Certified correlations of the spin-½ Heisenberg J₁–J₂ chain with a field along z and a field along x

Each site n ∈ ℤ has a spin Sₙ of length ½ (ħ = 1), and

H = Σₙ [Sₙ·Sₙ₊₁ − Sₙ·Sₙ₊₂ − Sᶻₙ − 1.5 Sˣₙ].

Bound the mean of O = Sˣₙ, averaged over n, in every ground state, and then other correlations.

Bounds are rounded outwards (lower ones down, upper ones up). Widths come from the printed bounds.

The spectrum of O runs from −0.5 to 0.5. A matrix-product state of bond dimension χ = 32 has energy at most U = −0.9161 per site. A ground state of H is a trial state for H + tΣₙO, so if that operator's energy is at least L(t), then t⟨O⟩ ≥ L(t) − U.

For t = 1, that operator is the sum of the translates of

K = 0.3 S₁·S₂ + 0.4 S₂·S₃ + 0.3 S₃·S₄ − 0.5 S₁·S₃ − 0.5 S₂·S₄ − 0.1 Sᶻ₁ − 0.4 Sᶻ₂ − 0.4 Sᶻ₃ − 0.1 Sᶻ₄ − 0.05 Sˣ₁ − 0.2 Sˣ₂ − 0.2 Sˣ₃ − 0.05 Sˣ₄.

The lowest of the 16 levels of K is −0.7808. So ⟨O⟩ ≥ (−0.781 + 0.9161)/1 ≥ 0.135.

For t = −0.25, take

K = 0.5 S₁·S₂ + 0.5 S₂·S₃ − S₁·S₃ − 0.25 Sᶻ₁ − 0.5 Sᶻ₂ − 0.25 Sᶻ₃ − 0.4375 Sˣ₁ − 0.875 Sˣ₂ − 0.4375 Sˣ₃.

The lowest of the 8 levels of K is −√65/8 ≈ −1.0078. So ⟨O⟩ ≤ (−1.008 + 0.9161)/(−0.25) ≤ 0.368.

Averaged over translations, any state's density matrix on S₁…S₆ has equal marginals on its first and last five spins. Minimizing the energy over all such matrices, at round values of t picked with hindsight from the optimization below, gives:

t | L(t) | ⟨O⟩
−0.5 | −1.119 | ≤ 0.406
−0.2 | −0.9908 | ≤ 0.374
−0.1 | −0.9623 | ≤ 0.462
0.2 | −0.8801 | ≥ 0.180
0.5 | −0.812 | ≥ 0.208
1 | −0.762 | ≥ 0.154

With t optimized for each side, and shown rounded, the interval closes as follows. Each row rests on separate certificates, which are not printed. Widths are fractions of the operator's spectral range.

cluster | L(0) | best t (lower, upper) | ⟨O⟩ | width | time
S₁S₂S₃ | −0.968 | 1.08, −0.232 | 0.063 to 0.362 | 30% | 0.04 s
S₁…S₄ | −0.951 | 0.83, −0.232 | 0.138 to 0.362 | 22% | 0.05 s
S₁…S₅ | −0.941 | 0.57, −0.232 | 0.185 to 0.362 | 18% | 0.09 s
S₁…S₆ | −0.935 | 0.393, −0.232 | 0.215 to 0.362 | 15% | 0.4 s

Without any U, S₁…S₆ allows −0.5 to 0.5; with U = −0.9062 (χ = 1), 0.191 to 0.405.

The same method bounds other means. The last two columns, from the density matrix that gives L(0) and from the trial state, are uncertified.

operator | spectral range | proved on S₁…S₆ | width | at L(0) | trial state
Sₙ·Sₙ₊₁ | 1 | −0.183 to 0.101 | 28% | −0.083 | 0.015
Sₙ·Sₙ₊₂ | 1 | 0.232 to 0.25 | 1.8% | 0.250 | 0.246
Sᶻₙ | 1 | 0.111 to 0.260 | 15% | 0.185 | 0.211
Sˣₙ | 1 | 0.215 to 0.362 | 15% | 0.277 | 0.316
SˣₙSˣₙ₊₁ | 0.5 | −0.023 to 0.116 | 28% | 0.032 | 0.073
SᶻₙSᶻₙ₊₁ | 0.5 | −0.086 to 0.040 | 25% | −0.032 | −0.001
SʸₙSʸₙ₊₁ | 0.5 | −0.130 to −0.026 | 21% | −0.083 | −0.057
SˣₙSˣₙ₊₂ | 0.5 | 0.055 to 0.140 | 17% | 0.083 | 0.111
SᶻₙSᶻₙ₊₂ | 0.5 | 0.040 to 0.123 | 17% | 0.083 | 0.081

The signs of ⟨Sₙ·Sₙ₊₁⟩, ⟨SˣₙSˣₙ₊₁⟩ and ⟨SᶻₙSᶻₙ₊₁⟩ stay open.